Moment hierarchy for the spin-1/2 XXZ model on the three-dimensional Lieb lattice, Δ = −0.25

Spins 1/2 with Pauli matrices X, Y, Z sit on the infinite three-dimensional Lieb lattice (a simple cubic lattice with an extra site on every bond). Its 3D cell has four sites (A, B1 to B3), and B1(0,1,0) is B1 shifted by (0,1,0) cells. Each cell's six bonds are equivalent, with J = 1: A–B1, A–B1(0,1,0), A–B2, A–B2(0,0,1), A–B3, A–B3(−1,0,0).
H = Σ J (XᵢXⱼ + YᵢYⱼ + Δ ZᵢZⱼ) counts each bond once, with Δ = −0.25. Bound the ground-state energy per site, e.

Bounds and proved ranges are rounded outwards (lower ends down, upper ends up), and a tiny safety margin can shift even round values. Gaps and percentages come from the printed numbers.

Let t be the mean of ⟨XX + YY⟩ over the bonds and z that of ⟨ZZ⟩ over the bonds. Then e = 1.5 t − 0.375 z. Averaged over spin rotations about z, a bond has ⟨XX⟩ = ⟨YY⟩ = t/2. Squares give a first bound. Products are symmetrized, so that anticommuting strings cancel, and a string outside H is bounded by ±1.
Call A site 0 and B1, B2, B3, B1(0,1,0), B2(0,0,1), B3(−1,0,0) sites 1 to 6, with T₁ = X₀X₁+X₀X₂+X₀X₃+X₀X₄+X₀X₅+X₀X₆+Y₀Y₁+Y₀Y₂+Y₀Y₃+Y₀Y₄+Y₀Y₅+Y₀Y₆ and T₂ = Z₀Z₁+Z₀Z₂+Z₀Z₃+Z₀Z₄+Z₀Z₅+Z₀Z₆. For V = 8.8 + T₁ + 0.1 T₂,
  0 ≤ V² = 77.44 + 17.6 T₁ + 1.76 T₂ + T₁² + 0.2 T₁T₂ + 0.01 T₂².
On average T₁ = 6t, T₂ = 6z, T₁² ≤ 72 − 12z, T₁T₂ = −6t and T₂² ≤ 36, so 104.4 t − 1.44 z ≥ −149.8.
Call B1 site 0 and A, A(0,−1,0) sites 1 to 2, with T₁ = X₀X₁+X₀X₂+Y₀Y₁+Y₀Y₂ and T₂ = Z₀Z₁+Z₀Z₂. For V = 2.7 + T₁ − 0.4 T₂,
  0 ≤ V² = 7.29 + 5.4 T₁ − 2.16 T₂ + T₁² − 0.8 T₁T₂ + 0.16 T₂².
On average T₁ = 2t, T₂ = 2z, T₁² ≤ 8 − 4z, T₁T₂ = −2t and T₂² ≤ 4, so 12.4 t − 8.32 z ≥ −15.93.
Multiplying by 0.009204 and 0.04348 and adding gives e ≥ −2.0714 + R, with the remainder R = −0.00005 t + 0.000008 z (rounded away from zero). Since t ≤ 2 and z ≥ −1, R ≥ −0.00011. So e ≥ −2.0716.

Any state bounds e from above. These repeat a unit along the given cell vectors, perhaps with commuting or disjoint gates on top, so that interval arithmetic can evaluate them on the infinite lattice.
optimized unit | repeated by | e ≤
four unentangled spins | (1,0,0) (0,1,0) (0,0,1) | −1.5 + 10⁻⁶
four spins with 6 commuting gates exp(−iθSᶻSᶻ), one a bond, in local axes | (1,0,0) (0,1,0) (0,0,1) | −1.5718
one 16-site cluster | (1,1,−1) (1,0,1) (1,−1,−1) | −1.5522
one 16-site cluster joined by four 4-site gates | (1,1,1) (1,1,−1) (1,−1,1) | −1.5781

The matrix ⟨P†Q⟩ over any list of operators is positive semidefinite in every state. A ground state averaged over symmetries keeps its energy, so entries can be equated under translations and 48 point operations, and many vanish or coincide by spin symmetries and time reversal. Optimizing over the remaining entries, or moments, is a semidefinite program, whose dual certificate is verified in interval arithmetic. Lists are centred on A and B1, with 1 included, and reach is the sum of an operator's sites' distances from the centre, in bonds. For example, with A, B1, B2, B3 as sites 0 to 3, the matrix's real part includes
P \ Q | X₀ | X₁ | X₂ | iZ₀Y₂ | iZ₀Y₃
X₀ | 1 | (1/2)t | (1/2)t | (1/2)t | (1/2)t
X₁ | (1/2)t | 1 | ⟨X₁X₂⟩ | 0 | 0
X₂ | (1/2)t | ⟨X₁X₂⟩ | 1 | −z | 0
iZ₀Y₂ | (1/2)t | 0 | −z | 1 | ⟨X₁X₂⟩
iZ₀Y₃ | (1/2)t | 0 | 0 | ⟨X₁X₂⟩ | 1

rung | operators added (how many at each centre) | moments | e ≥ | relative gap to −1.5781 | uncertified t, z | seconds
1 | X, Y, Z to reach 1 (21+9); H's own bond strings to reach 1 (18+6) | 8 | −1.6876 | 6.9% | −1.17, −0.17 | <0.1
2 | X, Y, Z to reach 4 (183+207); H's own bond strings to reach 5 (126+66) | 235 | −1.6876 | 6.9% | −1.17, −0.17 | 0.3
3 | other Pauli strings on bonds to reach 3 (72+72) | 283 | −1.6271 | 3.1% | −1.13, −0.17 | 0.5
4 | products of spins two steps apart to reach 2 (189+99) | 561 | −1.6018 | 1.5% | −1.10, −0.14 | 1
5 | three-spin products to reach 2 (405+27) | 842 | −1.6007 | 1.4% | −1.10, −0.14 | 6
6 | X, Y, Z to reach 6 (531+603); H's own bond strings to reach 7 (216+216); other Pauli strings on bonds to reach 5 (252+132); products of spins two steps apart to reach 4 (459+369); three-spin products to reach 3 (567+297) | 3775 | −1.5935 | 0.98% | −1.10, −0.13 | 59
Three-spin products live on connected triples.

Starting from rung 5's −1.6007, each group of operators is either dropped or extended by one shell, and the extensions' gains were used to choose rung 6:
operators | e ≥ if dropped | next reach (how many) | moments | e ≥ if extended
X, Y, Z | −1.6258 | 5 (417+285) | 1334 | −1.5997
H's own bond strings | −1.6016 | 7 (216+216) | 1159 | −1.6002
other Pauli strings on bonds | −1.6023 | 5 (252+132) | 1073 | −1.5995
products of spins two steps apart | −1.6092 | 4 (459+369) | 1715 | −1.5988
three-spin products | −1.6018 | 3 (567+297) | 1081 | −1.5995
Dropping X, Y, Z costs most, 0.0251 or 111% of that rung's gap. Of the extensions that were run, that of products of spins two steps apart gains most, 0.0019 or 8.4% of that rung's gap. Adding other Pauli strings on bonds gained 0.0605 at first, but only 0.0016 of that is lost by dropping them now.

Rung 6 raises the −2.0716 worked out above to −1.5935, with a separate certificate that isn't printed. So −1.5935 ≤ e ≤ −1.5781, which is 0.0781 to 0.0935 below the unentangled state's −1.5. Quantum Monte Carlo on 864 sites at temperature 1/10 gives an uncertified −1.5862 ± 0.0005, 47% of the way from the lower bound to the upper. Minimizing and maximizing a mean under rung 5 and e ≤ −1.5781 bounds it too.
symmetry-averaged mean | rung 6, uncertified | best trial state | proved range
t | −1.096 | −1.083 | −1.105 to −1.071
z | −0.134 | −0.124 | −0.190 to −0.078
XX on A–A(1,0,0) (2 steps) | 0.452 | not run | 0.379 to 0.507
XX on A–B1(1,0,0) (3 steps) | −0.458 | not run | −0.504 to −0.385
XX on A–B1(0,−1,0) (3 steps) | −0.457 | not run | −0.529 to −0.343
XX on A–A(1,1,0) (4 steps) | 0.441 | not run | 0.298 to 0.533
XX on A–A(2,0,0) (4 steps) | 0.438 | not run | not run

At other values of Δ, rung 5 and a state with commuting gates, its repeating unit and angles chosen afresh for each row, give these bounds, beside the rung's uncertified means:
Δ | e ≥ | e ≤ | relative gap | t | z | XX on A–A(1,0,0)
−0.85 | −1.5093 | −1.5028 | 0.43% | −1.05 | −0.06 | 0.51
−0.65 | −1.5315 | −1.5157 | 1.0% | −1.08 | −0.09 | 0.49
−0.45 | −1.5625 | −1.5389 | 1.5% | −1.09 | −0.12 | 0.48
−0.05 | −1.6448 | −1.6133 | 2.0% | −1.10 | −0.16 | 0.43
0.15 | −1.6942 | −1.6621 | 1.9% | −1.10 | −0.17 | 0.41
0.55 | −1.8082 | −1.7757 | 1.8% | −1.09 | −0.21 | 0.37